Two electrons in Li₄¹⁰⁺, with neighbouring nuclei 0.6 bohr apart

Nuclei of charges 3, 3, 3 and 3 are fixed with the last three 0.6 bohr from the first, in a plane at 120°. In atomic units and in the continuum, an electron has h = −∇²/2 − Σ Zₖ/rₖ. Bound the lowest level E of H = h₁ + h₂ + 1/r₁₂.

Final and intermediate bounds are rounded outwards (lower ones down, upper ones up). Gaps come from the printed bounds.

1. The united atom. Sharing the kinetic energy and the repulsion as 1/4, 1/4, 1/4, 1/4 makes H an average of ions of charge 12. Their bare ground state has ⟨r₁₂⟩ = 35/192, so Bazley's projection gives E ≥ −144 + min(192/35, 54) = −4848/35 ≥ −138.52.

2. The two lowest levels e₁ and e₂ of h. With K = (κ² − ∇²)/2, each 1/rₖ is K/κ on e^(−κrₖ) and at most K/(2κ) on its K-orthogonal complement (Coulomb Sturmians). In K's inner product their normalized overlap is S = (1 + κd)e^(−κd) at distance d. So h's nth level is at least −κ²/2 if Σ Zₖ + λₙ ≤ 2κ, where λₙ is the nth largest eigenvalue of SₖₗZₗ.
At κ = 7.66, S is at most 0.0565 (d = 0.6) and 0.0032 (d = 0.6√3), and λ₁ is at most the largest row sum with the weights 1, 0.6, 0.6, 0.6:
nucleus 1: 3 + 5.4·0.0565 ≤ 3.306
nuclei 2, 3 and 4: 3 + (3·0.0565 + 3.6·0.0032)/0.6 ≤ 3.302
As 12 + 3.306 ≤ 2·7.66, e₁ ≥ −7.66²/2 ≥ −29.34.
At κ = 7.52, S, rounded up by less than 0.001, is 0.061 and 0.004, and by interlacing λ₂ is at most the largest absolute row sum after removing nucleus 1:
nuclei 2, 3 and 4: 3 + 6·0.004 = 3.024
As 12 + 3.024 ≤ 2·7.52, e₂ ≥ −28.28. Without repulsion, E ≥ −2·29.34 = −58.68.

3. Projecting on the unknown orbital. With Δ = e₂ − e₁, the dipole sum rule limits each coordinate's variance in h's ground state to 1/(2Δ), so ⟨r₁₂⟩ ≤ √(3/Δ) for two electrons in it. Bazley's bound 2e₁ + min(√(Δ/3), Δ) rises with both levels, so their lower bounds may stand in.
E ≥ −2·29.34 + min(√(1.06/3), 1.06) ≥ −58.09.

4. A trial state. Put both electrons in (2 + s)e^(−s) at nucleus 1, with s = 4.6r. Its kinetic energy is (7/26)·4.6², its self-repulsion is (20405/43264)·4.6, and its potential is 4.6·v(s), with v = 1/s − (1/s + 33/26 + 7s/13 + s²/13)e^(−2s).
Charge 3 at the centre: v = 19/26.
Charge 9 at distance 0.6: s = 2.76 and v ≥ 0.34748.
So E ≤ (7/13)·4.6² − 9.2·(3·(19/26) + 9·0.34748) + (20405/43264)·4.6 ≤ −35.37.

Result: −58.09 ≤ E ≤ −35.37. Relative to the trial state's total binding, 35.37, the gaps are 292% (united atom), 65.9% (no repulsion) and 64.2% (sum rule). A Gaussian basis gives e₁ ≈ −19.31 and e₂ ≈ −13.94 (uncertified), with which step 3 would give −37.28.